One qubit and two modes with longitudinal and tilted coupling

With Pauli matrices X, Y, Z and untruncated oscillators a and b, in units of a's quantum,
H = Z + a†a + 1.5b†b + 0.8Z(a + a†) + (0.6X + 0.3Z)(b + b†).
Bound the ground energy E from below, by sums of squares and by constraints on the ground state's moments.

Bounds are rounded outwards (lower ones down, upper ones up). Gaps and percentages come from the printed numbers, unless stated otherwise.

H is real. A Ritz state with up to 10 quanta gives E ≤ −1.77225902, which is S ≈ 0.772 below the uncoupled level at −1.000. Dropping the squares A†A with A = 0.8Z + a and 1.5A†A with A = 0.4X + 0.2Z + b leaves −0.94 + Z, so E ≥ −1.9400, a gap of 0.22 S.

Any other squares A†A may be dropped too, if what remains acts on the qubit alone. Letting A combine a, a†, b, b† and qubit operators of the same symmetry gives −1.8158, closing 74% of that gap. Further terms in A, the best pair first, with the runners-up in brackets:
iYa and iYa†: −1.7817, 94% closed (in their place, the pair with iYb would reach about −1.7817 and that with Xb −1.7822).
Xa and Xa†: −1.7754, 98% closed (in their place, the pair with Xb would reach about −1.7784 and that with Zb −1.7791).
Xb and Xb†: −1.7737, 99% closed (in their place, the pair with Zb would reach about −1.7744 and that with Za −1.7754).
Za and Za†: −1.77253, 99.8% closed (in their place, the pair with iYb would reach about −1.77320 and that with Zb −1.77339).

Pruned and rounded, such a certificate is H = R + Σ Qᵢⱼvᵢ†vⱼ, with Q positive semidefinite and given by its lower triangle:
v = (X, iY, Z, b, b†, Xa, Xa†, iYa, iYa†, Xb),
Q = [1.246; −0.438, 0.297; 0.038, 0, 0.068; 0.39, −0.09, 0.309, 1.456; 0.21, −0.09, −0.009, 0, 0.043; −0.437, 0.11, 0.001, −0.048, −0.054, 0.348; 0.265, −0.117, 0.001, 0.054, 0.048, −0.089, 0.061; −0.519, 0.053, 0.011, −0.048, −0.1, 0.062, −0.089, 0.526; −0.274, 0.119, −0.011, −0.1, −0.048, 0.089, −0.062, 0.089, 0.065; 0, 0, 0, 0, 0, 0, 0, 0, 0, 0.001].
Expanding reproduces H's terms with oscillators, for example:
Za: 0.519 + 0.274 − 0.11 + 0.117 = 0.8
Xb: 0.39 + 0.21 = 0.6
Zb: 0.309 − 0.009 = 0.3
a†a: 0.348 + 0.061 + 0.526 + 0.065 = 1
b†b: 1.456 + 0.043 + 0.001 = 1.5
a: −0.437 + 0.265 + 0.053 + 0.119 = 0
Xa: 0.011 − 0.011 = 0
iYa: 0.001 − 0.001 = 0
iYb: 0.09 − 0.09 = 0
a²: −0.089 + 0.089 = 0
What remains is R = −1.78, so E ≥ −1.78. This short version closes 95% of the first gap.

Allowing every A that is linear in the oscillators is the same as minimizing ⟨H⟩ over moments of degree 2 with all ⟨A†A⟩ ≥ 0, and gives −1.77252. An eigenstate also has ⟨[H, O]⟩ = 0, which that optimum violates. Of the most violated cases, these four gain most, with shares from unrounded bounds:
[H, Zb] = −0.3 − 0.6iY − 1.5Zb − 1.2i(Yb² + Yb†b) has the mean 0.0013. Imposed alone, it closes under 1% of what is left.
[H, Za] = −0.8 − Za − 1.2i(Yab + Yb†a) has the mean 8.0e-4. Imposed alone, it closes under 1% of what is left.
[H, Xb] = −0.6 + 0.3iY − 1.5Xb + 2iYb + 1.6i(Yab + Ya†b) + 0.6i(Yb² + Yb†b) has the mean 0.0013. Imposed alone, it closes under 1% of what is left.
[H, Xa] = 0.8iY − Xa + 2iYa + 1.6i(Ya² + Ya†a) + 0.6i(Yab + Yb†a) has the mean −8.6e-4. Imposed alone, it closes under 1% of what is left.
A ground state has ⟨O†[H, O]⟩ ≥ 0 as well, since O cannot lower its energy. The cases that limit the fourth moments are
O = a²: ⟨1.6Za†²a + 2a†²a²⟩ ≤ 0.
O = ab: ⟨0.6Xa†b†a + 0.3Za†b†a + 0.8Za†b†b + 2.5a†b†ab⟩ ≤ 0.
O = b²: ⟨1.2Xb†²b + 0.6Zb†²b + 3b†²b²⟩ ≤ 0.

In the table O runs over the products whose commutator fits the degree, and ⟨Oᵢ†[H, Oⱼ]⟩ is a positive matrix.
constraints | moments | lower bound | gap/S | time
degree 2: squares | 32 | −1.77252 | 3.4e-4 | 10 ms
and [H, O] | 32 | −1.77250 | 3.1e-4 | 10 ms
and O†[H, O] | 32 | −1.77250 | 3.1e-4 | 20 ms
degree 4: squares alone | 145 | −1.77252 | 3.4e-4 | 60 ms
and O†[H, O] for O = a², ab, b² | 145 | −1.772283 | 3.1e-5 | 70 ms
and [H, O] | 145 | −1.772276 | 2.2e-5 | 70 ms
and O†[H, O] | 145 | −1.77225904* | 2.6e-8 | 0.1 s
*Proved, but the solver was too inaccurate to tell whether these constraints give more.
Squares of degree 4 alone gain nothing, as their quartic terms cannot cancel. The solver's residuals are bounded with the ground state's ‖aᵏψ‖ ≤ 0.8ᵏ and ‖bᵏψ‖ ≤ 0.6ᵏ, which follow from taking those powers for O. Maximizing ⟨H⟩ under the last row's constraints gives E ≤ −1.7722587 with no trial state.

With ⟨H⟩ held below the Ritz bound, the sixth row encloses these moments of the equal mixture of ground states:
moment | first row's optimum (uncertified) | proved
⟨Z⟩ | −0.973 | [−0.9733, −0.9731]
⟨Za⟩ | −0.765 | [−0.7647, −0.7645]
⟨Xb⟩ | −0.126 | [−0.1259, −0.1258]
⟨Zb⟩ | −0.220 | [−0.2198, −0.2196]
⟨a²⟩ | 0.612 | [0.6116, 0.6117]
⟨a†a⟩ | 0.607 | [0.6071, 0.6073]
⟨b†b⟩ | 0.067 | [0.0666, 0.0667]